A two-dimensional donor in a disc with a magnetic field: hypervirial bounds

In effective atomic units, H = ½(−i∇ + A)² − 2/r acts in the 2D continuum region r < 1.5, with ψ = 0 at r = 1.5. The vector potential A_φ = r describes a uniform field B = 2. States go as e^(imφ). Use moments of the density to locate E, the second level with m = −1, and its force on the wall at r = R = 1.5, meaning −∂E/∂R at fixed potential. Levels are counted within that sector.

Bounds, including intermediate ones, are rounded outwards (lower ones down, upper ones up). Gaps come from the printed numbers.

Here ½(m/r + A_φ)² = 0.5/r² − 1 + ½r². With r = 1.5x and e = 4.5E, u = √r × (radial function) obeys −u″ + Qu = eu, where Q = (3/4)/x² − 6/x − 9/2 + (81/16)x². Let ∫u² dx = 1 and w = u′(1)². For g(0) = 0, the commutator with g∂ + ∂g gives ⟨Dg⟩ = g(1)w, where Dg = ½g‴ + 2(e − Q)g′ − Q′g. So
  g = x: w = 2e + 6⟨1/x⟩ + 9 − (81/4)⟨x²⟩
  g = x²: w = 4e⟨x⟩ − (3/2)⟨1/x⟩ + 18 + 18⟨x⟩ − (243/8)⟨x³⟩
  g = x³: w = 6e⟨x²⟩ + 30⟨x⟩ + 27⟨x²⟩ − (81/2)⟨x⁴⟩
  g = x⁴: w = 8e⟨x³⟩ + (15/2)⟨x⟩ + 42⟨x²⟩ + 36⟨x³⟩ − (405/8)⟨x⁵⟩
  g = x⁵: w = 10e⟨x⁴⟩ + 24⟨x²⟩ + 54⟨x³⟩ + 45⟨x⁴⟩ − (243/4)⟨x⁶⟩
  g = x⁶: w = 12e⟨x⁵⟩ + (105/2)⟨x³⟩ + 66⟨x⁴⟩ + 54⟨x⁵⟩ − (567/8)⟨x⁷⟩
  g = x⁷: w = 14e⟨x⁶⟩ + 96⟨x⁴⟩ + 78⟨x⁵⟩ + 63⟨x⁶⟩ − 81⟨x⁸⟩
  g = x⁸: w = 16e⟨x⁷⟩ + (315/2)⟨x⁵⟩ + 90⟨x⁶⟩ + 72⟨x⁷⟩ − (729/8)⟨x⁹⟩
If Dg > 0 inside and g(1) ≤ 0, the two sides have opposite signs, so no level has that e. Dg is linear in e, so checking two energies excludes all between. The windows below are placed knowing the levels, from local-energy bounds.

g = x − 125x³ + 546x⁴ − 887x⁵ + 630x⁶ − 165x⁷ has g(1) = 0 and
  x·Dg = e(2x − 750x³ + 4368x⁴ − 8870x⁵ + 7560x⁶ − 2310x⁷) + 6 + 9x + 345x² − (7005/4)x³ + 4833x⁴ − (18225/2)x⁵ − (25965/4)x⁶ + (173961/4)x⁷ − (178605/4)x⁸ + 13365x⁹.
At e = 8 that is 6 + 25x + 345x² − (31005/4)x³ + 39777x⁴ − (160145/2)x⁵ + (215955/4)x⁶ + (100041/4)x⁷ − (178605/4)x⁸ + 13365x⁹, which stays above 0.84 on 0 < x < 1, coming closest near x = 0.66.
At e = 10 that is 6 + 29x + 345x² − (37005/4)x³ + 48513x⁴ − (195625/2)x⁵ + (276435/4)x⁶ + (81561/4)x⁷ − (178605/4)x⁸ + 13365x⁹, which stays above 1.6 on 0 < x < 1, coming closest near x = 0.24.
This excludes 8 ≤ e ≤ 10.

g = x + 4x² − 274x³ + 1563x⁴ − 3649x⁵ + 4219x⁶ − 2407x⁷ + 543x⁸ has g(1) = 0 and
  x·Dg = e(2x + 16x² − 1644x³ + 12504x⁴ − 36490x⁵ + 50628x⁶ − 33698x⁷ + 8688x⁸) + 81x + (7149/2)x² − (117393/4)x³ + 80598x⁴ − 105726x⁵ + (371805/8)x⁶ + (475623/4)x⁷ − (2079405/8)x⁸ + 194967x⁹ − (395847/8)x¹⁰.
At e = 16 that is 113x + (7661/2)x² − (222609/4)x³ + 280662x⁴ − 689566x⁵ + (6852189/8)x⁶ − (1681049/4)x⁷ − (967341/8)x⁸ + 194967x⁹ − (395847/8)x¹⁰, which stays above 4.9x on 0 < x < 1, coming closest near x = 0.88.
At e = 21 that is 123x + (7821/2)x² − (255489/4)x³ + 343182x⁴ − 872016x⁵ + (8877309/8)x⁶ − (2355009/4)x⁷ − (619821/8)x⁸ + 194967x⁹ − (395847/8)x¹⁰, which stays above 0.31x on 0 < x < 1, coming closest near x = 0.71.
This excludes 16 ≤ e ≤ 21.

Local-energy bounds show that the second level is the only one between e = 21 and 56, with the next Δ ≈ 52.3 higher. For each degree of g, linear programs extend chains of excluded windows inwards from those two values until the steps become small, each aimed part of the way to the known level and checked exactly. On what is left, any g with g(1) = 1 puts w between the extremes of Dg.
degree | new windows | e ≥ | e ≤ | gap/Δ | w ≥ | w ≤ | seconds
4 | 0 | 21 | 56 | 0.67 | – | – | 0.05
6 | 0 | 21 | 56 | 0.67 | – | – | 0.07
8 | 1 | 21 | 56 | 0.67 | – | – | 0.1
10 | 3 | 28 | 56 | 0.54 | – | – | 0.2
12 | 18 | 29.84 | 30.51 | 0.013 | 78.4 | 79.8 | 0.7
14 | 14 | 30.160 | 30.217 | 0.0011 | 79.04 | 79.16 | 0.7
16 | 8 | 30.172 | 30.214 | 8.0e-4 | 79.070 | 79.147 | 0.7
The best of these give 6.7048 ≤ E ≤ 6.7143, and the force w/(2R³) = w/6.75 lies between 11.714 and 11.726.

The eigenfunction has e ≈ 30.21, ⟨1/x⟩ ≈ 2.770, ⟨x⟩ ≈ 0.5241 and ⟨x²⟩ ≈ 0.3408 (uncertified), so the first relation reads w ≈ 60.42 + 16.62 + 9.00 − 6.90 ≈ 79.1.